Bounds on the spin states of a linear bridge between two e_g³ ions

The cluster has five orbitals and eight electrons, with model parameters in eV:
- ion A: orbitals z² and x²−y² at ε = −5, with x²−y² raised by 0.5; U = 4, J = 0.8
- ligand L: orbital z at ε = −4; U = 4
- ion B: orbitals z² and x²−y² at ε = −5, with z² raised by 0.5; U = 4, J = 0.8
Each atom has Σ εᵢnᵢ + U Σ nᵢ↑nᵢ↓, plus Kanamori's (U − 5J/2)nᵢnⱼ − 2J Sᵢ·Sⱼ + J(c†ᵢ↑c†ᵢ↓cⱼ↓cⱼ↑ + h.c.) for each pair of its orbitals. The hopping −t Σσ (c†ᵢσ cⱼσ + h.c.) has t = 1 for A(z²)–L(z) and B(z²)–L(z).

E(S) is this finite model's lowest energy with total spin S, measured from −17 eV, the rounded minimum without hopping. Which spin is lowest, and how much of the Hilbert space does a proof need?

Bounds are rounded outwards (lower ones down, upper ones up, after a tiny safety margin that can shift even round values). Unless stated otherwise, differences and percentages come from the printed numbers, and those marked ≤ are rounded up.

Write n(s) for an atom with n electrons and spin s. The atomic multiplets used below are
- A: 2(1) at −7.9; 2(0) at −6.3; 3(1/2) at −6.5
- L: 1(1/2) at −4; 2(0) at −4
- B: 3(1/2) at −6.5; 4(0) at −3

Sort the states of spin S into classes by the multiplet on each atom. If a state's parts have lengths xₖ, then ⟨H⟩ ≥ Σ fₖxₖ² − 2Σ τₖₗxₖxₗ, where fₖ is class k's atomic energy and τₖₗ, for l < k, is the norm of the hopping between two classes. So this comparison matrix's lowest eigenvalue bounds E(S) from below. H also conserves the parity of the electron count in each of {A(z²), L(z), B(z²)}, A(x²−y²) and B(x²−y²), so each parity sector can have its own matrix, and E(S) is at least the least of their bounds. Numerically a lowest state lies in (odd, odd, even) for S = 0 and 1. There the matrix has three classes for S = 0 and three classes for S = 1.

class | A L B | f | τ to earlier rows, S = 0 | τ to earlier rows, S = 1 | x² at the bound, S = 1 | true weight
1 | 3(1/2) 2(0) 3(1/2) | 0 | – | – | 0.907 | 0.907
2 | 2(1) 2(0) 4(0) | 2.1 | no such state | – | 0.014 | 0.014
3 | 3(1/2) 1(1/2) 4(0) | 3.5 | 1.00 to 1 | 1.00 to 1, 1.00 to 2 | 0.079 | 0.079
4 | 2(0) 2(0) 4(0) | 3.7 | 1.00 to 3 | no such state | – | –

With their entries unrounded, the matrices' lowest eigenvalues are at least −0.2832 and −0.2960. Next, keep all states below a cut in f. Alone they give an upper bound. Keeping their coupling to the rest, whose own block is replaced by floors from its comparison matrix, gives a lower bound. For S = 1 the cuts keep 3, 6 and 10 of 10 states. The last row is a verified diagonalization, and the others took 0.07 s in all.

method | E(0) | E(1)
classes by charge alone | ≥ −0.609 | ≥ −0.546
classes by multiplet | ≥ −0.284 | ≥ −0.296
classes by multiplet and parity | ≥ −0.284 | ≥ −0.296
cut at 1 eV | [−0.284, 0.001] | [−0.296, 0.001]
cut at 3 eV | [−0.284, 0.001] | [−0.296, 0.001]
cut at 6 eV | [−0.284, −0.283] | [−0.296, −0.295]
all states | [−0.2832, −0.2831] | [−0.2960, −0.2959]

For S = 1 the multiplet bound in the sector shown is tight to 10⁻⁶ eV before rounding. The ground state is a triplet, and the singlet is 12.7 to 12.9 meV higher. Given its upper bound, the rows down to classes by multiplet already exclude the other spin shown.

With every hopping scaled, the bound by multiplet and parity and a numerical eigenvector give these brackets.

factor | E(0) | E(1) | width/|E(1)|
0.25 | [−0.01786, −0.01785] | [−0.01792, −0.01791] | ≤0.06%
0.5 | [−0.07133, −0.07132] | [−0.07232, −0.07231] | ≤0.02%
1.5 | [−0.96062, −0.96061] | [−0.67008, −0.67007] | ≤0.01%
2 | [−1.98644, −1.98643] | [−1.16352, −1.16351] | ≤0.01%